A wire network of five cells at flux 1/4 per square

· · 1 · ·
1 2 1 1 3
1 1 1 · ·
1 1 1 · ·
· 4 5 · ·

Equal digits mark the unit squares of one cell, and thin wires follow the cells' outlines. With f = 1/4 flux quanta per square, bound the lowest eigenvalue λ of (−i d/ds − a)², where a is the vector potential along a wire and junctions are Kirchhoff. In a superconductor, λ sets the Little–Parks shift of Tc.

Bounds are rounded outwards (lower ones down, upper ones up). Percentages come from the printed bounds.

From the picture's lower left corner, the junctions are at A(1, 4), B(2, 4), C(4, 4), D(4, 3), E(1, 1), F(2, 1), G(3, 1), H(2, 0). A ring of length P whose flux is δ from an integer costs at least (2πδ/P)². Share out each wire's kinetic energy among rings:

cells enclosed | wires | P | flux | level | share | share×level ≥
1 | AB′ AE BC CD DG EF FG | 18 | 5/2 | π²/324 | 1/2 | 0.0152
2 | AB AB′ | 4 | 1/4 | π²/64 | 1/2 | 0.0771
3 | CD CD′ | 4 | 1/4 | π²/64 | 1/2 | 0.0771
4 | EF EH FH | 4 | 1/4 | π²/64 | 1/2 | 0.0771
5 | FG FH GH | 4 | 1/4 | π²/64 | 1/2 | 0.0771
1, 2, 3, 4, 5 | AB AE BC CD′ DG EH GH | 20 | 7/2 | π²/400 | 1/2 | 0.0123

No wire's shares may exceed 1 in all, and each wire collects share×level from every ring through it. The phase θ is for later.

wire | cells beside it | ℓ | θ = 2πf∫x dy | share used | cost per probability
AB | 2 | 1 | 0 | 1 | 0.0771 + 0.0123 = 0.0894
AB′ | 1, 2 | 3 | π/2 | 1 | 0.0152 + 0.0771 = 0.0923
AE | 1 | 5 | 0 | 1 | 0.0152 + 0.0123 = 0.0275
BC | 1 | 4 | −π/2 | 1 | 0.0152 + 0.0123 = 0.0275
CD | 1, 3 | 1 | −2π | 1 | 0.0152 + 0.0771 = 0.0923
CD′ | 3 | 3 | −5π/2 | 1 | 0.0771 + 0.0123 = 0.0894
DG | 1 | 3 | −3π | 1 | 0.0152 + 0.0123 = 0.0275
EF | 1, 4 | 1 | 0 | 1 | 0.0152 + 0.0771 = 0.0923
EH | 4 | 2 | −π/2 | 1 | 0.0771 + 0.0123 = 0.0894
FG | 1, 5 | 1 | 0 | 1 | 0.0152 + 0.0771 = 0.0923
FH | 4, 5 | 1 | −π | 1 | 0.0771 + 0.0771 = 0.1542
GH | 5 | 2 | −3π/2 | 1 | 0.0771 + 0.0123 = 0.0894

The cheapest wire bounds the whole, so λ ≥ 0.0275, set by AE, BC and DG. From above, London's trial state has constant modulus. If its phase winds (3, 0, 0, 0, 0) times around the cells, its loop currents 2πj obey Kirchhoff's equations, with lengths as resistances and winding − flux as the source:

18j₁ − 3j₂ − j₃ − j₄ − j₅ = 3 − 5/2
−3j₁ + 4j₂ = −1/4
−j₁ + 4j₃ = −1/4
−j₁ + 4j₄ − j₅ = −1/4
−j₁ − j₄ + 4j₅ = −1/4

Thus j ≈ (0.005618, −0.058287, −0.061096, −0.081461, −0.081461), and Σj×(right side) ≈ 0.073385. Times 4π², over the total length 27, this gives λ ≤ 0.1074. The windings (2, 0, 0, 0, 0) give the next-lowest value, 0.1895.

Solving on each wire gives an exact count. The levels below k² number Σ⌊kℓ/π⌋ plus the negative pivots of the Hermitian matrix with diagonal Σ cot kℓ and off-diagonals −Σexp(iθ)/sin kℓ.

Here every kℓ is below π, so only the pivots count.

k | pivots, A to H | count
0.2929 | 4.25, 1.35, 3.69, 1.27, 3.60, 6.61, 2.29, 0.023 | 0
0.293 | 4.25, 1.35, 3.69, 1.27, 3.59, 6.61, 2.28, −0.0013 | 1

The count gives 0.085790 ≤ λ ≤ 0.085849. The rings reach 32% of that upper bound, and London's exceeds it by 25%.

The three methods at this and other fields:

flux f | rings' bound, best shares | λ | London's bound | windings
1/16 | 0.00796 | 0.0138 to 0.0139 | 0.0139 | (1, 0, 0, 0, 0)
1/8 | 0.0279 | 0.0439 to 0.0440 | 0.0474 | (1, 0, 0, 0, 0)
3/16 | 0.0204 | 0.0549 to 0.0550 | 0.0635 | (2, 0, 0, 0, 0)
1/4 | 0.0295 | 0.085790 to 0.085849 | 0.108 | (3, 0, 0, 0, 0)
3/8 | 0.0299 | 0.146 to 0.147 | 0.254 | (4, 0, 0, 0, 0)
1/2 | 0.0374 | 0.174 to 0.175 | 0.336 | (5, 0, 1, 0, 1)